Testing second-order perturbation theory for a quartic single well

A particle on the line has H = −d²/dx² + V with V = x⁴/2 + 2x³ + x² + 4x/5 (ħ²/2m = 1). E₀ is its lowest energy. Let C be the energy through second order in P = x⁴/2 + 2x³ + 4x/5. First order is too high and the second-order term is negative, which suggests E₀ ≥ C. Prove or refute this.

Bounds are rounded outwards (lower ones down, upper ones up), and in the proof C is rounded towards E₀. Gaps and percentages come from the rounded numbers as printed.

Without P the state is φ = e^(−x²/2), at energy 1. Averaging over the normalized φ², x is Gaussian with mean 0 and variance 1/2, so ⟨x⟩ = 0, ⟨x²⟩ = 1/2, ⟨x³⟩ = 0, ⟨x⁴⟩ = 3/4, ⟨x⁵⟩ = 0, ⟨x⁶⟩ = 15/8, ⟨x⁷⟩ = 0 and ⟨x⁸⟩ = 105/16. Then the first order is ⟨x⁴/2 + 2x³ + 4x/5⟩ = 3/8. The correction gφ solves −g″ + 2xg′ = −x⁴/2 − 2x³ − 4x/5 + 3/8, and matching powers gives g = −x⁴/16 − x³/3 − 3x²/16 − 7x/5. The second order is
  ⟨g(P − 3/8)⟩ = ⟨−x⁸/32 − 7x⁷/24 − 73x⁶/96 − 9x⁵/8 − 5843x⁴/1920 − x³/40 − 3359x²/3200 + 21x/40⟩ = −105/512 − 365/256 − 5843/2560 − 3359/6400 = −7101/1600
so C = 1 + 3/8 − 7101/1600 = −4901/1600 > −3.064.

Take ψ = φ = e^(−(x + 5/2)²), so that ψ′/φ = −2x − 5. Averaging over the normalized φ², x is Gaussian with mean −5/2 and variance 1/4, so ⟨x⟩ = −5/2, ⟨x²⟩ = 13/2, ⟨x³⟩ = −35/2 and ⟨x⁴⟩ = 389/8. Then
  kinetic = ⟨4x² + 20x + 25⟩ = 26 − 50 + 25 = 1
  potential = ⟨x⁴/2 + 2x³ + x² + 4x/5⟩ = 389/16 − 35 + 13/2 − 2 = −99/16
and E₀ ≤ 1 − 99/16 = −83/16 < −5.187. That is less than C, so the claim is false.

A valid lower bound. For real W(x), integrating ‖ψ′ + Wψ‖² by parts gives H = A†A + U, with A = d/dx + W and U = V + W′ − W². As A†A ≥ 0, E₀ ≥ inf U, and a number lies under U if the difference can be written with no negative term. With W = bx² + a, U = (1/2 − b²)x⁴ + 2x³ + (1 − 2ab)x² + (2b + 4/5)x − a², and inf U is largest near a = 2.40 and b = −0.369. For W = 12/5 − 7x²/20,
  W′ = −7x/10 and W² = 49x⁴/400 − 42x²/25 + 144/25
  U = 151x⁴/400 + 2x³ + 67x²/25 + x/10 − 144/25
  U + 117/20 = 151x⁴/400 + 2x³ + 67x²/25 + x/10 + 9/100 = (151/400)x²(x + 400/151)² + (1/36)(x + 9/5)² + 437x²/135900 ≥ 0
so E₀ ≥ −117/20 = −5.85.

So −5.850 ≤ E₀ ≤ −5.187, a gap of 28% of the zero-point energy (2.41). Numerically (uncertified) E₀ ≈ −5.2573. On the same scale the lower bound misses it by 25%, and the upper by 2.9%. C ≈ −3.0631 lies above the numerical E₀ by 91% of that scale.